A spin-1 Coulomb problem with Rashba coupling

In effective atomic units, H = ½p² + (S_xp_y − S_yp_x) − 1/r, with spin-1 matrices S. Enclose E, the lowest level with J_z = L_z + S_z = 2 and odd parity in z, in the 3D continuum.

Bounds are rounded outwards (lower ones down, upper ones up). Gaps and percentages come from the printed numbers.

Without the attraction, H₀ has the lowest band ½p² − √(p_y² + p_x²). Its minimum is at |p| = 1, where the energy is E₀ = −1²/2 = −0.5.

Absorbing the coupling into a matrix gauge field costs at most (1 + 1)/2, so the diamagnetic inequality in z > 0 gives E ≥ −0.125 − 1 = −1.125. Giving 0.125p² to the attraction puts its lowest level in this sector, n = 3, at −(1/18)/0.25. Then the band of H₀ − 0.125p² starts at −1²/1.5 = −2/3. Together, E ≥ −0.8889. From above, the trial function r² e^(−λr) with nℓ, m, spin = 3d, 1, +1 has ⟨H⟩ = 0.5λ² − (1/3)λ, and λ = 0.33 gives E ≤ −0.0555.

To prove E ≥ ε, show that H − ε has no negative eigenvalue. For a share t of the kinetic energy, write H − ε = [t(p² + λ²)/2 − 1/r] + W. The bracket is diagonal in the Sturmians, which are Coulomb functions with the common exponent λ and ⟨1/r⟩ = 1. Its entries are tλn − 1, with n = radial nodes + ℓ + 1, so only the first few are negative. If W ≥ 0, then W ≥ WP(PWP)⁻¹PW for any projector P (Aronszajn), and with P on a few Sturmians that leaves a finite matrix. For one function φ, with w = ⟨s, Wφ⟩ on each Sturmian s, the determinant changes sign, so that one negative eigenvalue is lifted, if ⟨φ, Wφ⟩ + Σw²/(tλn − 1) < 0. Sturmians left out of a table have w = 0.

Take t = 0.21, λ = 1.3 and ε = −0.82. Then the band of H₀ − 0.105p² starts at −1²/1.58 = −50/79. That is at least ε + tλ²/2 = −0.64255, so W ≥ 0. For the single Sturmian φ with nℓ, m, spin = 3d, 1, +1,
  Wφ = [3.081/r − 0.025 + (S_xp_y − S_yp_x)]φ.
The table has each operator's element between s and φ at λ = 1. By scaling, w is their sum with the weights −0.025/1.3 ≈ −0.019231 and 1, plus 3.081 for s = φ.
s (nℓ, m, spin) | overlap | S_xp_y − S_yp_x | w | tλn − 1 | w²/(tλn − 1)
3d, 1, +1 | 3 | 0 | 3.023 | −0.181 | −50.49
4d, 1, +1 | −√6/2 | 0 | 0.02355 | 0.092 | 0.0060
4f, 2, 0 | 0 | −√3 | −1.732 | 0.092 | 32.61
The last column and ⟨φ, Wφ⟩ = 3.023 add up to −15 < 0. That lifts the bracket's only negative entry, so E ≥ −0.82.

Now P takes all Sturmians with n ≤ N. The upper bound is Rayleigh–Ritz's in the same shells, with its own λ, and both are checked in interval arithmetic.
N | functions | λ | t | lower | upper | gap/binding | seconds, given λ
3 | 1 | 1.3 | 0.21 | −0.82 | −0.05 | 5.6 | 0.008
4 | 3 | 1.2 | 0.2 | −0.77 | −0.31 | 3.4 | 0.008
5 | 7 | 1.2 | 0.17 | −0.725 | −0.53 | 1.4 | 0.008
7 | 19 | 1.2 | 0.133 | −0.677 | −0.606 | 0.52 | 0.01
9 | 37 | 1.2 | 0.117 | −0.652 | −0.6282 | 0.17 | 0.01
12 | 75 | 1.2 | 0.108 | −0.6392 | −0.6358 | 0.025 | 0.02
16 | 147 | 1.2 | 0.107 | −0.637199 | −0.637037 | 0.0012 | 0.06
22 | 300 | 1.2 | 0.107 | −0.63711214 | −0.63711089 | 9.1e-6 | 0.2
30 | 588 | 1.2 | 0.1 | −0.6371115343 | −0.6371115326 | 1.2e-8 | 0.4
The binding energy obeys 0.1371115326 ≤ E₀ − E ≤ 0.1371115343, and relative gaps use its lower end. The earlier lower bounds fall short of the best upper one by 356% (diamagnetic inequality), 184% (shared kinetic energy) and 133% (one-function projection).

Perturbation theory from −1/18 adds −1 (ℓ = 3) at second order. Its total, −1.056, is below the best lower bound by 306% of the binding energy.

Keeping only the lowest angular momenta, at N = 16 and the same λ, with t searched afresh:
max ℓ | its weight in ψ at N = 30 (uncertified) | lower | upper
2 | 0.1053 | −0.82 | −0.05
3 | 0.2573 | −0.77 | −0.32
4 | 0.2403 | −0.725 | −0.545
5 | 0.1592 | −0.697 | −0.584
6 | 0.1087 | −0.673 | −0.613

The best Ritz function's moments (uncertified), with the first trial's in brackets, are ⟨1/r⟩ ≈ 0.221 (0.110), ⟨r⟩ ≈ 5.24 (10.6), ⟨S_xp_y − S_yp_x⟩ ≈ −1.05 (0) and ⟨S_z⟩ ≈ 0.0279 (1.00).

Varying a factor on the coupling:
factor | E₀ | binding at least | at most
0.3 | −0.045 | 0.08224 | 0.08225
0.7 | −0.245 | 0.11838 | 0.11840
1 | −0.5 | 0.13711 | 0.13712
1.4 | −0.98 | 0.15504 | 0.15506

The sector's lowest level of H + g(S_xp_y − S_yp_x) is concave in g, and its slope is the mean ⟨S_xp_y − S_yp_x⟩. So the chords between lower bounds at ±g and E ≤ −0.6371115326 enclose that mean.
g | lower at g | lower at −g | mean ≥ | ≤
0.3 | −0.9961456820 | −0.3633900745 | −1.20 | −0.91
0.03 | −0.6691465135 | −0.6059303641 | −1.068 | −1.039
0.003 | −0.6402765815 | −0.6339550254 | −1.0551 | −1.0521